A spin glass with unequal bonds on the simple cubic lattice, repeating every 27 sites

The infinite simple cubic lattice consists of the integer points (x, y, z), with metric R² = x² + y² + z². Spins σ = ±1 have H = −Σ J σσ′, with bonds on the pairs at R² = 1. The couplings have periods (3,0,0), (0,3,0) and (0,0,3). A cell's sites are a (0,0,0), b (1,0,0), c (2,0,0), d (0,1,0), e (1,1,0), f (2,1,0), g (0,2,0), h (1,2,0), i (2,2,0), j (0,0,1), k (1,0,1), l (2,0,1), m (0,1,1), n (1,1,1), o (2,1,1), p (0,2,1), q (1,2,1), r (2,2,1), s (0,0,2), t (1,0,2), u (2,0,2), v (0,1,2), w (1,1,2), x (2,1,2), y (0,2,2), z (1,2,2), A (2,2,2). Two letters name a bond, which may cross into the next cell. Unless listed, J = 1.

Sample 1: J = −1 on bk, cf, cu, de, dm, gi, hq, kt, lu, tu, tw, ux, wx, wz; J = −2 on ew, mn, st, zA; J = 2 on bc, ci, cl, fo, iA, su, vx, yz; J = −3 on ab, ef, hi, jk, mo, nq, or, yA; J = 3 on as, be, df, dv, eh, gh, gp, jp, rA, uA, vw, vy.
Sample 2: J = −1 on ad, dv, eh, fo, gh, gp, hz, jl, js, no, or, rA, ux, vw, vx, yz; J = −2 on as, gy, jk, lu, mn, tw; J = 2 on bt, dg, fi, lo, mo, mp, nq, qz, st, uA, vy, wz; J = −3 on bh, iA, kt, pq, su, tu, xA; J = 3 on ab, ag, de, ef, fx, jp, sv.
Sample 3: J = −1 on as, be, de, eh, gy, jk, jl, lr, no, py, sy, ux, vy, yz; J = −2 on cu, en, kn, nw, qz, xA, zA; J = 2 on ad, aj, cf, cl, dg, ef, fx, gh, kl, kq, kt, mn, or; J = −3 on ci, pr, rA; J = 3 on ac, bk, bt, df, ew, hi, jm, jp, js, mo, mv, pq, st, tu, vw, yA.
Sample 4: J = −1 on ab, ac, bt, de, dg, ew, gh, gi, mp, no, rA, vw, xA; J = −2 on cf, qz, su; J = 2 on aj, bh, ef, fo, hi, hz, ir, js, mo, or, tw, yz; J = −3 on mv, sv; J = 3 on ag, df, en, fi, jl, kl, kn, mn, pq, vy, wx, zA.

Bound each sample's ground-state energy per cell, E₀, over all configurations of the infinite lattice.

Per cell, E = −S + 2W, where S is the sum of the strengths |J|, and W is that sum over the broken (positive) terms. A loop with a negative product of J is frustrated: it must break a bond. If such loops are weighted so that those through each term add to at most its strength, their total weight is at most W. Those tried here repeat no letter, and loops must close in the infinite lattice.

Sample 1 has S = 133. Its shortest candidates have 4 terms (abhg, abkj, acfd, acig, acus, admj, bcih, bclk, benk, cfol, cfxu, ciAu, dehg, denm, dfig, dgpm, efon, efxw, firo, ghqp, girp, jkqp, jkts, jlom, jlus, klut, kqzt, lrAu, mnwv, moxv, noxw, orAx, prAy, qrAz, stzy, suAy, suxv, vwzy, vxAy, wxAz), and the best weights give W ≥ 58/3. Breaking ac, bh, bk, cu, js, lu, mv, pq, pr, qz, sv, sy, wx, wz, xA in every cell, dg, fo, jm in 2/3 of the cells and de, dm, en, fi, lo in 1/3 of the cells would pay for these, but gives admnkj only 1/3 of a break. Allowing up to 6 terms (346 candidates) gives 23.
The certificate puts weight 1 on abhg, acfd, bclk, ciAu, dfig, efon, efxw, ghqp, jkts, lrAu, moxv, prAy, qrAz, suAy, vwzy, ajmdvs, bciAzt, dehzyv, ehgyvw, eforih, jknmol, jkqnmp, stwvxu. So E₀ ≥ −133 + 2·23 = −87.
Setting σ = −1 only on a, d, f, i, k, n, o, s, u, v, w, x, A breaks ac, ag, aj, ci, dg, en, hq, ir, js, kl, kq, lo, mv, rA, sy, ux, vy, wx, so W = 23 and E₀ = −87. The shortest loops proved 84% of W. A ground state can break terms with spare strength only at zero density, and here these are ab, as, be, cl, df, dv, gp, hi, jp, mo, nq, nw, or, tu, xA, yA.

Sample 2 has S = 127. Its shortest candidates have 4 terms (abed, abkj, abts, acfd, aclj, admj, advs, agpj, bcih, bcut, bewt, bhqk, cfol, cfxu, ciAu, denm, dfom, dgpm, efih, ehqn, ghqp, girp, jkts, jlom, jlrp, jmvs, jpys, klon, klut, kqzt, morp, moxv, noxw, orAx, prAy, qrAz, stzy, suAy, suxv, tuAz, tuxw, wxAz), and the best weights give W ≥ 18. Breaking dm, js, kl, rA, sy, tz, wx in every cell, ad, bk, bt, ci, eh, fo, gp, jl, pr, vx in 2/3 of the cells and aj, as, be, cf, cu, hi, hq, mo, ux in 1/3 of the cells would pay for these, but gives agyAus only 1/3 of a break. Allowing up to 6 terms (324 candidates) gives 19.
The certificate puts weight 2 on abts; 1 on agpj, abed, cfol, ciAu, ehqn, jlom, klut, noxw, suxv, suAy, defihg, dfirom, efxAzw, giArpy, jktzqp, jknmvs, kqrlut. So E₀ ≥ −127 + 2·19 = −89.
Setting σ = +1 only on h, j, m, o, p, s, t, v, y, A breaks ad, aj, bt, dm, hi, hq, js, lo, lu, ox, pr, tz, ux, uA, zA, so W = 19 and E₀ = −89. The shortest loops proved 95% of W.

Sample 3 has S = 139. Its shortest candidates have 4 terms (abkj, abts, acig, aclj, advs, agys, bcfe, bcih, bcut, benk, bewt, dewv, efih, ehzw, fiAx, giAy, girp, hiAz, jkqp, jkts, jlom, jlrp, jlus, klrq, kqzt, loxu, mnwv, morp, norq, pqzy, prAy, qrAz, suAy, suxv, tuAz, tuxw), and the best weights give W ≥ 17. Breaking as, bc, be, dv, eh, gi, iA, jk, jl, mn, mp, py, qr, su, tz, ux in every cell would pay for these, but gives abkned no break. Allowing up to 6 terms (334 candidates) gives 21.
The certificate puts weight 2 on mnwv; 1 on abts, aclj, acig, benk, bcih, dewv, ehzw, fiAx, jkts, kqzt, klrq, morp, prAy, suAy, tuxw, bklcut, cfxolu, dgprom, hirAzq. So E₀ ≥ −139 + 2·21 = −97.
Setting σ = +1 only on n, p, q, y, A, and reversing all spins with each step of (0,3,0), breaks ag, as, be, bh, cu, de, eh, gp, hq, iA, jk, jl, mn, mp, py, qr, sy, tz, ux, so W = 21 and E₀ = −97. The shortest loops proved 81% of W.

Sample 4 has S = 124. Its shortest candidates have 4 terms (abkj, aclj, advs, bcfe, bcut, bhzt, cfol, cfxu, dehg, denm, dewv, dgyv, efon, efxw, ehzw, fiAx, ghqp, ghzy, giAy, girp, jlus, klon, kqzt, lrAu, mnqp, morp, moxv, norq, noxw, nqzw, pqzy, prAy, suAy, vwzy, vxAy, wxAz), and the best weights give W ≥ 16. Breaking ab, bc, cl, de, dv, fx, gh, lu, no, nq, ox, pr, py, tz, wz, yA in every cell would pay for these, but gives ajkbts no break. Allowing up to 6 terms (334 candidates) gives 19.
The certificate puts weight 1 on advs, abkj, cfol, denm, ehzw, efon, ghqp, moxv, morp, agirlj, befcih, bcuxwt, dfiAyg, fihzAx, jpqzys, jlusvm, jlktus, knwtzq, pqrAzy. So E₀ ≥ −124 + 2·19 = −86.
Setting σ = +1 only on a, g, u, v, y, z, A, and reversing all spins with each step of (0,0,3), breaks ad, aj, cf, de, fx, gp, gy, lu, mp, no, py, sy, tu, tz, ux, vx, wz, so W = 19 and E₀ = −86. The shortest loops proved 84% of W. Strength is spare on ac, ag, bh, df, en, fi, ir, kl, kn, mn, mv, nq, or, st, sv, uA, vw, vy, wx, zA.

All this took 3 s.